The order of the low levels of two electrons on four charges 2/3 (line with spacings R, 2R and R, R = 2.5 bohr)

Two electrons move in the continuum around fixed point charges: X(1), X(2), X(3) and X(4) lie on a line in that order, with spacings R, 2R and R, where R = 2.5. In atomic units Ĥ = h₁ + h₂ + 1/r₁₂, with h = −∇²/2 − (2/3)/r_X(1) − (2/3)/r_X(2) − (2/3)/r_X(3) − (2/3)/r_X(4). Energies omit the Coulomb energy among the centres, 2·(4/9)/2.5 + (4/9)/5 + 2·(4/9)/7.5 + (4/9)/10 ≈ 0.607. The point group is D∞h, of whose rotations about the z axis only multiples of 45° are used to sort the states. Levels are numbered 1¹Σg⁺, 2¹Σg⁺, … in each sector. How much of their order can be proved?

Bounds are rounded outwards (lower ones down, upper ones up). Gaps come from the printed numbers.

The states of h below −0.19 are counted by the eigenvalues above 1 of its Birman–Schwinger kernel. Expanding that in 1540 Sturmians, with a bound on the rest, shows that eigenvalue number 24 is at most 0.984, so there are only 23: 5×σg + 4×σu + 3×πu + 2×πg + δg + δu. Gaussian orbitals |i⟩ approximate those, and σg + πu + πg + σu more allow for correlation. Bounds on their residuals prove h ≥ Σ eᵢ|i⟩⟨i| − 0.19(1 − P), where P projects on all 29. These are the main ones used below, with their radius about the centre of charge, their mean inverse distance from each kind of centre (which shows where they sit) and their e:

orbital | √⟨r²⟩ | ⟨1/r_X(1)⟩ | ⟨1/r_X(2)⟩ | e
1σg | 3.76 | 0.32 | 0.44 | −0.7355
1σu | 4.13 | 0.36 | 0.42 | −0.7103
2σg | 4.55 | 0.34 | 0.30 | −0.5108
2σu | 5.20 | 0.34 | 0.34 | −0.4281
1πu | 4.7 | 0.19 | 0.24 | −0.3996
3σg | 6.1 | 0.17 | 0.23 | −0.3358

Without repulsion a configuration has its bare energy, the sum of its e. A state with an electron outside P is only known to lie above −0.7355 − 0.19 = −0.9255, a ceiling on every bound from these orbitals. Bazley's projection restores part of the repulsion: by Cauchy–Schwarz, 1/r₁₂ is at least the operator that is (Q r₁₂ Q)⁻¹ on a set Q of configurations and 0 elsewhere, so that replacement lowers every level. Here Q holds all 841 products, and the true Ĥ in the same space gives upper bounds (15 s). Each gap is relative to the level's distance below the one-electron ion at −0.735.

level | leading configuration (uncertified) | its bare energy | lower | upper | gap
1¹Σg⁺ | (1σg)² 54% | −0.7355 − 0.7355 = −1.4710 | −1.300 | −1.298 | 0.36%
1³Σu⁺ | 1σg 1σu 97% | −0.7355 − 0.7103 = −1.4458 | −1.299 | −1.297 | 0.36%
1¹Σu⁺ | 1σg 1σu 43% | −0.7355 − 0.7103 = −1.4458 | −1.096 | −1.087 | 2.6%
2¹Σg⁺ | (1σg)² 29% | −0.7355 − 0.7355 = −1.4710 | −1.084 | −1.072 | 3.6%
1³Σg⁺ | 1σg 2σg 77% | −0.7355 − 0.5108 = −1.2463 | −1.072 | −1.068 | 1.2%
2³Σu⁺ | 1σu 2σg 68% | −0.7103 − 0.5108 = −1.2211 | −1.046 | −1.041 | 1.6%
3¹Σg⁺ | 1σg 2σg 31% | −0.7355 − 0.5108 = −1.2463 | −1.021 | −1.007 | 5.1%
2¹Σu⁺ | 1σg 1σu 38% | −0.7355 − 0.7103 = −1.4458 | −1.021 | −1.007 | 5.1%
1³Πu | 1σg 1πu 73% | −0.7355 − 0.3996 = −1.1351 | −0.971 | −0.968 | 1.3%
1¹Πg | 1σu 1πu 55% | −0.7103 − 0.3996 = −1.1099 | −0.962 | −0.960 | 0.89%
1¹Πu | 1σg 1πu 65% | −0.7355 − 0.3996 = −1.1351 | −0.962 | −0.960 | 0.89%
1³Πg | 1σu 1πu 57% | −0.7103 − 0.3996 = −1.1099 | −0.957 | −0.954 | 1.4%
3³Σu⁺ | 1σg 2σu 45% | −0.7355 − 0.4281 = −1.1636 | −0.948 | −0.940 | 3.9%
2³Σg⁺ | 1σg 3σg 50% | −0.7355 − 0.3358 = −1.0713 | −0.938 | −0.932 | 3.0%

The same calculation puts every other level at −0.926 or above, so exactly 5·1 + 2·2 + 5·3 + 2·6 = 36 states lie lower, counting each level's spin and spatial degeneracy. The proved order is {1¹Σg⁺, 1³Σu⁺} < 1¹Σu⁺ < {2¹Σg⁺, 1³Σg⁺} < 2³Σu⁺ < {3¹Σg⁺, 2¹Σu⁺} < 1³Πu < {1¹Πg, 1¹Πu} < 1³Πg < 3³Σu⁺ < 2³Σg⁺, with overlapping enclosures in braces.

Separate Temple–Lehmann bounds with correlated Gaussians narrow 1¹Σg⁺ to [−1.29859540, −1.29859363], 1³Σu⁺ to [−1.29749531, −1.29749425] and 1¹Σu⁺ to [−1.0900118, −1.0899781]. That sharpens the order to 1¹Σg⁺ < 1³Σu⁺ < 1¹Σu⁺ < {2¹Σg⁺, 1³Σg⁺} < 2³Σu⁺ < {3¹Σg⁺, 2¹Σu⁺} < 1³Πu < {1¹Πg, 1¹Πu} < 1³Πg < 3³Σu⁺ < 2³Σg⁺.

Where one configuration makes up at least half of both a triplet and a singlet of the same symmetry, the best of these enclosures test Hund's rule. The means are those of the pure configuration in each spin:

configuration | levels | ⟨r₁₂⟩ | ⟨1/r₁₂⟩ | singlet − triplet | lower level
1σg 1πu | 1³Πu, 1¹Πu | 5.77, 5.32 | 0.205, 0.244 | [0.006, 0.011] | triplet
1σu 1πu | 1³Πg, 1¹Πg | 5.82, 5.72 | 0.204, 0.228 | [−0.008, −0.003] | singlet